Temple and Schur bounds for Ni₄ as a cubane

All 4 sites are Ni²⁺ (s = 1). H = Σ J Sᵢ·Sⱼ over 6 bonds (model values, cm⁻¹):
J = 12 on 2–3
J = 10 on 1–2, 1–4, 3–4
J = 8 on 1–3
J = −8 on 2–4
Bound E(S), the lowest energy of total spin S, and find the ground state's spin.

Bounds are rounded outwards (lower ones down, upper ones up), and the squared elements w and the terms of Schur's sum are rounded up. Errors and differences come from the printed numbers.

With S(…) summing spins, H is H₀ = 8 S₁·S₃ − 8 S₂·S₄ + 10 S(1,3)·S(2,4) plus V = 2 S₂·S₃. If S(1,3) and S(2,4) have spins a and b, H₀ has Kambe's levels ε = −a(a+1) − 9 b(b+1) + 5 S(S+1). Also 2 S₂·S₃ ≥ −2×1×(1 + 1) = −4.

By Weyl, a sector's nth level is at least its nth ε − 4; ρ is this bound for n = 2. Its first Kambe state has ⟨H⟩ = η ≥ E, where each bond of V adds J × projection factors × the dot product of the groups it joins. V's squared elements w to other states follow from 6j symbols, and only nonzero ones are listed. Temple gives E ≥ η − Σw/(ρ − η) if η < ρ. The Schur complement gives E ≥ L if L < ρ and Σ w/(ε − 4 − L) ≤ η − L.

S = 0, 3 multiplets: (a, b) = (2, 2) at ε = −60, (1, 1) at −20, (0, 0) at 0.
  η = −60 + 2×(1/2)×(1/2)×(−6) = −63, and ρ = −24.
  To (1, 1) at −20: w = 2²×5/12 < 1.667
  Temple: E ≥ −63 − 1.667/39 ≥ −63.0428.
  Schur: L = −63.0427 works, as 1.667/39.0427 ≤ 0.0427 ≤ 0.0427.

S = 1, 6 multiplets: (a, b) = (2, 2) at ε = −50, (1, 2) at −46, (2, 1) at −14, (1, 1) at −10, …
  η = −50 + 2×(1/2)×(1/2)×(−5) = −52.5, and ρ = −50.
  To (1, 2) at −46: w = 2²×3/16 = 0.75
  To (2, 1) at −14: w = 2²×3/16 = 0.75
  To (1, 1) at −10: w = 2²×5/16 = 1.25
  Temple: E ≥ −52.5 − 2.75/2.5 ≥ −53.6000.
  Schur: L = −52.8198 works, as 0.75/2.8198 + 0.75/34.8198 + 1.25/38.8198 ≤ 0.26598 + 0.02154 + 0.03221 = 0.31973 ≤ 0.3198.

Diagonalization certifies −63.039725 ≤ E(0) ≤ −63.039724. Errors from that upper end, relative to η − E ≈ −63 + 63.039724 = 0.039724, with Schur and Ritz keeping the lowest Kambe states exactly:
  Weyl: ≥ −64 (2417%)
  Temple: ≥ −63.0428 (7.7%)
  1 state: ≥ −63.0427 (7.5%), ≤ −63 (100%)
  2 states: ≥ −63.039731 (0.018%), ≤ −63.039645 (0.20%)

For other spins Weyl gives E(2) ≥ −34 from (2, 2), E(3) ≥ −4 from (2, 2), E(4) ≥ 36 from (2, 2). So S = 0 is lowest, by between −52.8198 + 63.039724 = 10.219924 and −52.5 + 63.039725 = 10.539725 cm⁻¹.